Temple and Schur bounds for V₄ as a square with coupled diagonals

All 4 sites are V⁴⁺ (s = 1/2). H = Σ J Sᵢ·Sⱼ over 6 bonds (model values, cm⁻¹):
J = 70 on 1–2
J = 60 on 1–4, 2–3, 3–4
J = 20 on 2–4
J = 15 on 1–3
Bound E(S), the lowest energy of total spin S, and find the ground state's spin.

Bounds are rounded outwards (lower ones down, upper ones up), and the terms of Schur's sum are rounded up. Errors and differences come from the printed numbers.

With S(…) summing spins, H is H₀ = 15 S₁·S₃ + 20 S₂·S₄ + 60 S(1,3)·S(2,4) plus V = 10 S₁·S₂. If S(1,3) and S(2,4) have spins a and b, H₀ has Kambe's levels ε = −22.5 a(a+1) − 20 b(b+1) + 30 S(S+1) − 26.25. Also 10 S₁·S₂ ≥ −10×(1/2)×(1/2 + 1) = −7.5.

By Weyl, a sector's nth level is at least its nth ε − 7.5; ρ is this bound for n = 2. Its first Kambe state has ⟨H⟩ = η ≥ E, where each bond of V adds J × projection factors × the dot product of the groups it joins. V's squared elements w to other states follow from 6j symbols, and only nonzero ones are listed. Temple gives E ≥ η − Σw/(ρ − η) if η < ρ. The Schur complement gives E ≥ L if L < ρ and Σ w/(ε − 7.5 − L) ≤ η − L.

S = 1, 3 multiplets: (a, b) = (1, 1) at ε = −51.25, (1, 0) at −11.25, (0, 1) at −6.25.
  η = −51.25 + 10×(1/2)×(1/2)×(−1) = −53.75, and ρ = −18.75.
  To (1, 0) at −11.25: w = 10²×1/8 = 12.5
  To (0, 1) at −6.25: w = 10²×1/8 = 12.5
  Temple: E ≥ −53.75 − 25/35 ≥ −54.465.
  Schur: L = −54.408 works, as 12.5/35.658 + 12.5/40.658 ≤ 0.350553 + 0.307443 = 0.657996 ≤ 0.658.

S = 0, 2 multiplets: (a, b) = (1, 1) at ε = −111.25, (0, 0) at −26.25.
  η = −111.25 + 10×(1/2)×(1/2)×(−2) = −116.25, and ρ = −33.75.
  To (0, 0) at −26.25: w = 10²×3/16 = 18.75
  Temple: E ≥ −116.25 − 18.75/82.5 ≥ −116.478.
  Schur: L = −116.477 works, as 18.75/82.727 ≤ 0.2267 ≤ 0.227.

Diagonalization certifies −54.3321 ≤ E(1) ≤ −54.3320. Errors from that upper end, relative to η − E ≈ −53.75 + 54.332 = 0.582, with Schur and Ritz keeping the lowest Kambe states exactly:
  Weyl: ≥ −58.75 (759%)
  Temple: ≥ −54.465 (23%)
  1 state: ≥ −54.408 (13%), ≤ −53.75 (100%)
  2 states: ≥ −54.386 (9.3%), ≤ −54.042 (50%)

For other spins Weyl gives E(2) ≥ 61.25 from (1, 1). So S = 0 is lowest, by between −54.3321 + 116.25 = 61.9179 and −54.332 + 116.477 = 62.145 cm⁻¹.